Cr¹¹⁺ with a weaker or stronger exclusion principle

Cr¹¹⁺ (aluminium-like chromium) has 13 electrons and a fixed nucleus, with H = Σᵢ(−½∇ᵢ² − 24/rᵢ) + W (continuum, nonrelativistic, atomic units), where W sums 1/rᵢⱼ over 78 pairs. Suppose that the electrons were fermions with g spin states: g = 2 is the real case, and g = 13 has the same lowest energy as bosons. Bound the lowest energy E(g) for g = 1, 2, 5, 6, 12 and 13.

Bounds on energies and on their ratios are rounded outwards (lower ones down, upper ones up). Gaps and percentages come from the printed numbers.

Without W, shell n holds gn² particles at −288/n²:

g | shell populations | Σ 1/(2n²) | E(g) ≥
1 | 1, 4, 8 | 13/9 | −832.0
2 | 2, 8, 3 | 13/6 | −1248.0
5 | 5, 8 | 7/2 | −2016.0
6 | 6, 7 | 31/8 | −2232.0
12 | 12, 1 | 49/8 | −3528.0
13 | 13 | 13/2 | −3744.0

Smearing the 13 electrons to Gaussians of width s lowers their repulsion, and their difference from a screening charge (charges q shaped like exp(−r²/a²)) has a positive Coulomb energy. Dropping that square gives Onsager's inequality W ≥ Σᵢu(rᵢ) − D, with u(r) = maxₛ[Σq erf(r/√(a² + s²))/r − 1/(√(2π)s)] and D = ΣΣqq′/√(π(a² + a′²)). That leaves independent electrons, whose lowest levels we add up. This holds for every g, with g(2l + 1) places in each level of −½∇² − 24/r + u.

For g = 1, (q, a) = (1.4, 0.095), (3.7, 0.24), (7.8, 0.61) gives D ≤ 163.06 and, per electron, the lower bounds 1s −251.03, 2s −44.22, 2p³ −42.37, 3s −13.99, 3p³ −13.16, 3d⁴ −11.54, so E(1) ≥ −521.99 − 163.06 ≥ −685.1. Hartree–Fock for 1s 2s 2p³ 3s 3p³ 3d⁴ gives E(1) ≤ −669.0.

For g = 2, (q, a) = (1.9, 0.067), (6.6, 0.21), (4.4, 0.61) gives D ≤ 247.27 (the unrounded sum of self-energies near 21.5, 82.8, 12.7 and cross terms near 64.2, 15.4, 50.8) and, per electron, the lower bounds 1s² −233.06, 2s² −37.38, 2p⁶ −34.13, 3s² −12.42, 3p −11.39, so E(2) ≥ −781.89 − 247.27 ≥ −1029.2. Hartree–Fock for [Ne] 3s² 3p gives E(2) ≤ −994.9.

For g = 5, (q, a) = (1.7, 0.038), (2.8, 0.073), (3.9, 0.2), (4.6, 0.36) gives D ≤ 399.96 and, per electron, the lower bounds 1s⁵ −205.91, 2s⁵ −31.15, 2p³ −26.96, so E(5) ≥ −1266.18 − 399.96 ≥ −1666.2. Hartree–Fock for 1s⁵ 2s⁵ 2p³ gives E(5) ≤ −1594.8.

For g = 6, (q, a) = (1.6, 0.035), (3.6, 0.067), (3, 0.19), (4.8, 0.35) gives D ≤ 446.17 and, per electron, the lower bounds 1s⁶ −198.72, 2s⁶ −30.31, 2p −26.00, so E(6) ≥ −1400.18 − 446.17 ≥ −1846.4. Hartree–Fock for 1s⁶ 2s⁶ 2p gives E(6) ≤ −1761.9.

For g = 12, (q, a) = (2, 0.03), (6.1, 0.059), (3.7, 0.11), (1.1, 0.33) gives D ≤ 884.44 and, per electron, the lower bounds 1s¹² −152.47, 2s −24.56, so E(12) ≥ −1854.20 − 884.44 ≥ −2738.7. Hartree–Fock for 1s¹² 2s gives E(12) ≤ −2570.0.

For g = 13, (q, a) = (2, 0.03), (7, 0.059), (4, 0.12) gives D ≤ 985.64 (the unrounded sum of self-energies near 53.2, 331, 53.2 and cross terms near 239, 73.0, 236) and, per electron, the lower bounds 1s¹³ −144.41, so E(13) ≥ −1877.33 − 985.64 ≥ −2863.0. Hartree–Fock for 1s¹³ gives E(13) ≤ −2678.5. By hand, 13 copies of exp(−ζr) with ζ = 24 − 5 × 12/16 = 20.25 give −13ζ²/2 ≤ −2665.4.

Each gap, split by evaluating the steps in the determinant, against its exchange and self-interaction energy X (uncertified):

g | gap | gap/upper bound's size | smearing loss | dropped square | the rest | X | gap/X
1 | 16.1 | 2.4% | 6.1 | 9.7 | 0.3 | 32.0 | 0.50
2 | 34.3 | 3.4% | 15.6 | 18.2 | 0.5 | 39.5 | 0.87
5 | 71.4 | 4.5% | 33.6 | 36.9 | 0.9 | 51.5 | 1.4
6 | 84.5 | 4.8% | 39.5 | 43.8 | 1.2 | 53.8 | 1.6
12 | 168.7 | 6.6% | 74.4 | 91.7 | 2.6 | 76.6 | 2.2
13 | 184.5 | 6.9% | 80.8 | 100.7 | 3.0 | 80.0 | 2.3

Thomas–Fermi theory would make E proportional to g^(2/3), which ratios of the bounds can test.

g | (g/2)^(2/3) | E(g)/E(2), certified | that scaling is
1 | 0.630 | 0.650 to 0.689 | too small
5 | 1.842 | 1.549 to 1.675 | too large
6 | 2.080 | 1.711 to 1.856 | too large
12 | 3.302 | 2.497 to 2.753 | too large
13 | 3.483 | 2.602 to 2.878 | too large

So the exclusion principle costs Cr¹¹⁺ between 1649.3 and 1868.1 hartree.